A sum of squares for an Ising model with transverse fields on some sites on a star with five arms

Each site has a spin ½ with Pauli matrices X, Y, Z, and a string is a product of these. Enclose the lowest eigenvalue E₀ of
  (a) H = Z₁Z₂ + Z₁Z₃ + Z₁Z₄ + Z₁Z₅ + Z₁Z₆ − X₁
  (b) H = 4Z₁Z₂ + 4Z₁Z₃ + 4Z₁Z₄ + 4Z₁Z₅ + 4Z₁Z₆ − 2X₁ − X₂ − 4X₄
  (c) H = 2Z₁Z₂ + 2Z₁Z₃ + 2Z₁Z₄ + 2Z₁Z₅ + 2Z₁Z₆ − 2X₁ − 2X₂ − X₆

Bounds are rounded outwards (lower ones down, upper ones up). Unless stated otherwise, percentages come from the rounded numbers as printed.

(a) Giving each term its own lowest eigenvalue, E₀ ≥ −6. The aim is to write the energy as a constant plus squares A†A, whose means cannot be negative. H is unchanged by the site permutations (2 3 4 5 6) and (2 3). Average the ground state over the group that these generate, and write ≃ between operators that then have equal means. Then H ≃ 5Z₁Z₂ − X₁. In A†A, two strings with real coefficients leave a cross term only if they commute, and a relative factor i reverses that. Take
  A₁ = 5Z₁ + 5Z₂ − iY₁
    A₁†A₁ = 51 + 50Z₁Z₂ − 10X₁
Let W = A₁†A₁, and compare it with the energy term by term:
operator | coefficient in W | in 10H
Z₁Z₂ | 50 | 50
X₁ | −10 | −10
1 | 51 | 0
So 10H ≃ W − 51. As ⟨W⟩ ≥ 0, E₀ ≥ −51/10 = −5.1.

For an upper bound, start from the uniform mixture with Z₁Z₂ = Z₁Z₃ = Z₁Z₄ = Z₁Z₅ = Z₁Z₆ = −1. With c = cos θ and s = sin θ, U = exp(iθG/2) has U†PU = cP + i·sPG if P anticommutes with G. Apply U for
  G = Y₁Z₄, c₁ = 40/41, s₁ = 9/41
Only products of the fixed strings have nonzero means in the starting state, so ⟨Z₁Z₂⟩ = ⟨Z₁Z₃⟩ = ⟨Z₁Z₄⟩ = ⟨Z₁Z₅⟩ = ⟨Z₁Z₆⟩ = −c₁ = −40/41, ⟨X₁⟩ = s₁ = 9/41. This gives ⟨H⟩ = −40/41 − 40/41 − 40/41 − 40/41 − 40/41 − 9/41 = −209/41 ≤ −5.0975.

Hence −5.1 ≤ E₀ ≤ −5.0975, a gap of 0.049% of the trial energy's depth below the spectrum's mean (at 0). Numerically (uncertified) E₀ ≈ −5.09902, so the upper bound has 61% of the slack.

(b) Term by term, E₀ ≥ −27. H is unchanged by the site permutations (3 5 6) and (3 5). Average the ground state over the group that these generate, and write ≃ between operators that then have equal means. Then H ≃ 4Z₁Z₂ + 12Z₁Z₃ + 4Z₁Z₄ − 2X₁ − X₂ − 4X₄. Take
  A₁ = 2 + 3Z₁Z₄ − 2iZ₁Y₄
    A₁†A₁ = 17 + 12Z₁Z₄ − 12X₄
  A₂ = 6 + 6Z₁Z₅ − iY₁Z₅
    A₂†A₂ = 73 + 72Z₁Z₅ − 12X₁ ≃ 73 + 72Z₁Z₃ − 12X₁
  A₃ = 4 + 4Z₁Z₂ − iZ₁Y₂
    A₃†A₃ = 33 + 32Z₁Z₂ − 8X₂
Let W = 8A₁†A₁ + 4A₂†A₂ + 3A₃†A₃:
operator | in W | in 24H
Z₁Z₂ | 3·32 = 96 | 96
Z₁Z₃ | 4·72 = 288 | 288
Z₁Z₄ | 8·12 = 96 | 96
X₁ | 4·(−12) = −48 | −48
X₂ | 3·(−8) = −24 | −24
X₄ | 8·(−12) = −96 | −96
1 | 8·17 + 4·73 + 3·33 = 527 | 0
So 24H ≃ W − 527. Thus E₀ ≥ −527/24 ≥ −21.9584.

For an upper bound, take these blocks side by side (unnormalized, with Z = 1 on ↑):
  2|↑↓↑⟩ + 5|↑↓↓⟩ on sites 1, 3 and 4, with ⟨X₁⟩ = 0, ⟨Z₁⟩ = 1, ⟨X₄⟩ = 20/29, ⟨Z₁Z₃⟩ = −1, ⟨Z₁Z₄⟩ = −21/29
  |↑⟩ + 7|↓⟩ on site 2, with ⟨X₂⟩ = 7/25, ⟨Z₂⟩ = −24/25
  |↓⟩ on site 5, with ⟨Z₅⟩ = −1
  |↓⟩ on site 6, with ⟨Z₆⟩ = −1
A term's mean is the product of its parts' means in the blocks. This gives ⟨H⟩ = 4·(−24/25) + 4·(−1) + 4·(−21/29) + 4·(−1) + 4·(−1) − 7/25 − 4·(20/29) ≤ −21.7751.

Hence −21.9584 ≤ E₀ ≤ −21.7751, a gap of 0.84% of the trial energy's depth below the spectrum's mean (at 0). Numerically E₀ ≈ −21.8895, so the upper bound has 62% of the slack. Of the unrounded lower bound's slack in the ground state, in shares rounded to add up, the squares in turn hold 32%, 32%, 36%.

(c) Term by term, E₀ ≥ −15. H is unchanged by the site permutations (3 4 5) and (3 4). Average the ground state over the group that these generate, and write ≃ between operators that then have equal means. Then H ≃ 2Z₁Z₂ + 6Z₁Z₃ + 2Z₁Z₆ − 2X₁ − 2X₂ − X₆. Take
  A₁ = 2 + 2Z₁Z₆ − X₆
    A₁² = 9 + 8Z₁Z₆ − 4X₆
  A₂ = 3 + 2Z₁Z₂ − 2X₂
    A₂² = 17 + 12Z₁Z₂ − 12X₂
  A₃ = 1 − 3X₁ + 3iY₁Z₅
    A₃†A₃ = 19 − 6X₁ + 18Z₁Z₅ ≃ 19 − 6X₁ + 18Z₁Z₃
Let W = 3A₁² + 2A₂² + 4A₃†A₃:
operator | in W | in 12H
Z₁Z₂ | 2·12 = 24 | 24
Z₁Z₃ | 4·18 = 72 | 72
Z₁Z₆ | 3·8 = 24 | 24
X₁ | 4·(−6) = −24 | −24
X₂ | 2·(−12) = −24 | −24
X₆ | 3·(−4) = −12 | −12
1 | 3·9 + 2·17 + 4·19 = 137 | 0
So 12H ≃ W − 137. Thus E₀ ≥ −137/12 ≥ −11.4167.

For an upper bound, start from the uniform mixture with Z₁Z₂ = Z₁Z₃ = Z₁Z₄ = Z₁Z₅ = Z₁Z₆ = −1. Apply U in turn for
  G = Z₁Y₂, c₁ = 21/29, s₁ = 20/29
  G = Z₁Y₆, c₂ = 15/17, s₂ = 8/17
  G = Y₁Z₃, c₃ = 40/41, s₃ = 9/41
Then ⟨Z₁Z₂⟩ = −c₁c₃ = −840/1189, ⟨Z₁Z₃⟩ = ⟨Z₁Z₄⟩ = ⟨Z₁Z₅⟩ = −c₃ = −40/41, ⟨Z₁Z₆⟩ = −c₂c₃ = −600/697, ⟨X₁⟩ = s₃ = 9/41, ⟨X₂⟩ = s₁ = 20/29, ⟨X₆⟩ = s₂ = 8/17. This gives ⟨H⟩ = 2·(−840/1189) + 2·(−40/41) + 2·(−40/41) + 2·(−40/41) + 2·(−600/697) − 2·(9/41) − 2·(20/29) − 8/17 ≤ −11.2771.

Hence −11.4167 ≤ E₀ ≤ −11.2771, a gap of 1.2% of the trial energy's depth below the spectrum's mean (at 0). Numerically E₀ ≈ −11.2874, so the lower bound has 93% of the slack. The squares hold 41%, 23%, 36%.